An exciton in a dielectric quantum well

Both carriers lie in the midplane of a slab of width L = 0.25, with 3/2 times its surroundings' permittivity, so v = 1/r + 2Σ 0.2ⁿ/√(r² + 0.0625n²) over n ≥ 1. In excitonic units the relative motion in the continuum plane has H = −½∇² + V, with V = −v. Enclose E, the lowest level with angular momentum m = 3.

Bounds are rounded outwards (lower ones down, upper ones up), and coefficients so as to lower each tangent and raise the parabola. Gaps and percentages come from the printed numbers.

On radial functions, with measure r dr, H = −½(d²/dr² + (1/r)d/dr) + 4.5/r² + V. Near 0, v ≈ 1/r + 1.785, and far out v ≈ 1.5/r − (15/512)/r³. Since V ≥ −1.5/r, the Coulomb level with no nodes, n = 7/2, gives E ≥ −1.5²/(2·3.5²) = −9/98. V is convex in 1/r, so it lies above its tangent at r = 8.2, −0.0002 − 1.499/r. Hence E ≥ −0.0002 − 1.499²/(2·3.5²) ≥ −0.092. V is concave in r², so it lies below the parabola −0.2249 + 0.0007496r² that touches at r = 10. Its frequency is ω = √0.0014992, so E ≤ −0.2249 + 4ω ≤ −0.07.

The positive function ψ = r³ (r + 0.069)^(0.00276) exp(−0.43r) has
  Hψ/ψ = V − 0.09245 + 1.365/r + 0.1411868/(r + 0.069) + 0.0013761912/(r + 0.069)².
Interval arithmetic shows that this exceeds −0.0928 everywhere, so by Barta's theorem E does too.
Some values, each from the unrounded v:
r | r·v | V | tangent | parabola | Hψ/ψ
0.3 | 1.36 | −4.52 | −5.00 | −0.225 | 0.332
0.9 | 1.47 | −1.63 | −1.67 | −0.224 | −0.0622
2 | 1.49 | −0.747 | −0.750 | −0.222 | −0.0879
5 | 1.50 | −0.300 | −0.300 | −0.206 | −0.0913
7 | 1.50 | −0.214 | −0.214 | −0.188 | −0.0917
9 | 1.50 | −0.167 | −0.167 | −0.164 | −0.0918
10 | 1.50 | −0.150 | −0.150 | −0.150 | −0.0919
20 | 1.50 | −0.0750 | −0.0752 | 0.0749 | −0.0922
50 | 1.50 | −0.0300 | −0.0302 | 1.65 | −0.0923

Temple's E ≥ ⟨H⟩ − variance/(ρ − ⟨H⟩) needs a floor ρ under all but one level of m = 3. The tangent at r = 13, with n = 9/2, gives −0.0001 − 1.5²/(2·4.5²) ≥ −0.0557. That is used as ρ. The trial φ = r³ (1 + (3/14)r)exp(−0.5r) has Hφ = r³ (1/7 − (3/112)r)exp(−0.5r) + (V + 1/r)φ, so ⟨H⟩ ≈ 0.09037 − 0.18198 = −0.09161, the first term being kinetic, with variance 2.93e-5. Subtracting 2.93e-5/0.0359 gives E ≥ −0.09243.

Lehmann's and Ritz's bounds from r³ (1 + (α − 2/7)r)exp(−αr), with a geometric sequence of α chosen afresh in each row. The moments (uncertified) are Ritz's, and the variance is that of the mixture with the highest Temple bound. Gaps are relative to the binding at the best upper bound.
functions | first α | ratio | ⟨r⟩ | ⟨v⟩ | variance | lower | upper | gap/binding | seconds, given the α
1 | 0.5 | – | 9.30 | 0.182 | 2.9e-5 | −0.09243 | −0.09160 | 0.0090 | 0.006
2 | 0.46 | 1.5 | 9.37 | 0.183 | 2.9e-6 | −0.091826 | −0.091745 | 8.8e-4 | 0.007
3 | 0.46 | 1.5 | 9.38 | 0.183 | 1.3e-6 | −0.091767 | −0.091745 | 2.4e-4 | 0.007
5 | 0.4 | 1.3 | 9.35 | 0.183 | 1.2e-6 | −0.0917527 | −0.0917496 | 3.4e-5 | 0.01
8 | 0.3 | 1.3 | 9.34 | 0.183 | 1.2e-8 | −0.09175028 | −0.09175017 | 1.2e-6 | 0.01
12 | 0.4 | 1.2 | 9.34 | 0.183 | 2.3e-10 | −0.09175018148 | −0.09175018119 | 3.2e-9 | 0.02

So −0.09175018148 ≤ E ≤ −0.09175018119. Half of the variance comes from r < 3.0 with one function, and from r < 18 with 12. Relative to the binding energy, the earlier lower bounds fall short of the best upper one by 0.094% (Coulomb), 0.27% (tangent) and 1.1% (Barta).

Varying L:
L | tangent | parabola | lower | upper
0.0875 | −0.092 | −0.0699 | −0.091827 | −0.091825
0.175 | −0.092 | −0.07 | −0.091795 | −0.091793
0.25 | −0.092 | −0.07 | −0.091751 | −0.091750
0.35 | −0.0919 | −0.0699 | −0.091670 | −0.091669
0.7 | −0.0916 | −0.0698 | −0.091209 | −0.091208